Quantum Max Cut on a 4-regular graph with 8 vertices and 16 edges, with weights

On 8 qubits, hᵢⱼ = (1 − SWAPᵢⱼ)/2 projects on a singlet. Bound the top eigenvalue λ of Σ w hᵢⱼ over the 16 edges:
w = 3 on 2–3, 2–4, 3–4, 5–6, 5–7, 6–7
w = 2 on 1–3, 1–6, 2–7, 3–8, 4–5, 6–8
w = 1 on 1–2, 1–5, 4–8, 7–8

Bounds are rounded outwards (lower ones down, upper ones up). Percentages come from the printed bounds, and the share of λ that the matching achieves is rounded down.

Any state's score bounds λ from below. A maximum cut, {1,4,7,8} | {2,3,5,6}, misses 2–3, 4–8, 5–6, 7–8, and scores 26/2 as a product state. Singlets on the matching 1–3, 2–4, 5–7, 6–8 leave 1/4 on the other edges, and score 10 + 24/4 = 16.

From above, a star of d edges has Σh ≤ (d+1)/2, so the positive parts of 2⟨h⟩ − 1 form a fractional matching. Its dual, yᵢ + yⱼ ≥ w with y = 2 on {2,3,5,6} and 1 on {4,7} (0 elsewhere), gives λ ≤ (34 + 10)/2 = 22.

Squares of Hermitian operators are nonnegative, and expand by h² = h and {hᵢⱼ, hᵢₖ} = (hᵢⱼ + hᵢₖ − hⱼₖ)/2. Images are under the 4 symmetries generated by (1 8)(2 4)(5 7) and (2 5)(3 6)(4 7).
  (8 − 2h₁₂ − 3h₂₃ − 5h₂₄ − 4h₂₇)² = 64 − 16h₁₂ − 22.5h₂₃ − 32.5h₂₄ − 28h₂₇ − 3h₁₃ − 5h₁₄ − 4h₁₇ − 7.5h₃₄ − 6h₃₇ − 10h₄₇, weight 11, 4 images
  (10 − 5(h₁₃ + h₃₈) − 4(h₂₃ + h₃₄))² = 100 − 42.5(h₁₃ + h₃₈) − 36(h₂₃ + h₃₄) − 10(h₁₂ + h₁₄ + h₂₈ + h₄₈) − 12.5h₁₈ − 8h₂₄, weight 14, 2 images
  (3 − 2(h₂₃ + h₂₄ + h₃₄))² = 9 − 6(h₂₃ + h₂₄ + h₃₄), weight 18, 2 images
The weighted sum is ≥ 0, with constant 4×11×64 + 2×14×100 + 2×18×9 = 5940. Dropping non-edges, each coefficient of −h should reach 314w:
  1–2, 1–5, 4–8, 7–8: 11×16 + 14×10 = 316
  1–3, 1–6, 3–8, 6–8: 11×3 + 14×42.5 = 628
  2–3, 3–4, 5–6, 6–7: 11×22.5 + 11×7.5 + 14×36 + 18×6 = 942
  2–4, 5–7: 2×11×32.5 + 14×8 + 18×6 = 935, short by 7 each
  2–7, 4–5: 2×11×28 = 616, short by 12 each
Since h ≤ 1, λ ≤ (5940 + 38)/314 < 19.0383.

Diagonalization certifies 17.90803 ≤ λ ≤ 17.90804. Measured from the lower end, the stars are 23% off and these squares 6.3%. At level k of a hierarchy, a semidefinite program finds the best sum of squares of degree-k polynomials in Paulis or swaps:
  Pauli level 1 (10 moments): λ ≤ 23.3483, 30% off
  swap level 1 (73 moments): λ ≤ 18.1041, 1.1% off
  Pauli level 2 (73 moments): λ ≤ 17.9540, 0.26% off
  swap level 1 plus products of two edges (198 moments, 0.3 s): λ ≤ 17.90804, <0.001% off

Uncertified ⟨h⟩ at swap level 1 (in brackets, the top eigenstate), for one edge of each symmetry class: 0.34 (0.33) on 1–2, 0.70 (0.72) on 1–3, 0.33 (0.28) on 2–3, 0.75 (0.82) on 2–4, 0.67 (0.64) on 2–7. The relaxation puts 7.528 on the 21 pairs within {1…7}, where a total spin ≥ 1/2 allows (7 − 1)(7 + 3)/8 = 7.5. That constraint with its symmetry images gives 18.0802, closing 12% of the gap.

Total spin 4 scores 0. For each lower total spin S, the top eigenvalue, and its bound from swap level 1 with ⟨hS²⟩ = S(S+1)⟨h⟩ imposed:
  S = 3, irrep [7,1], dimension 8 − 1 = 7: x/2 ≈ 7.121, where x² − 20x + 82 = 0; bound 7.413
  S = 2, irrep [6,2], dimension 28 − 8 = 20: 13.143; bound 13.364
  S = 1, irrep [5,3], dimension 56 − 28 = 28: 16.273; bound 16.766
  S = 0, irrep [4,4], dimension 70 − 56 = 14: 17.908; bound 18.042
Only S = 0 has a bound reaching λ.

By the printed squares alone, the matching achieves 16/19.0383 ≥ 84.0% of λ.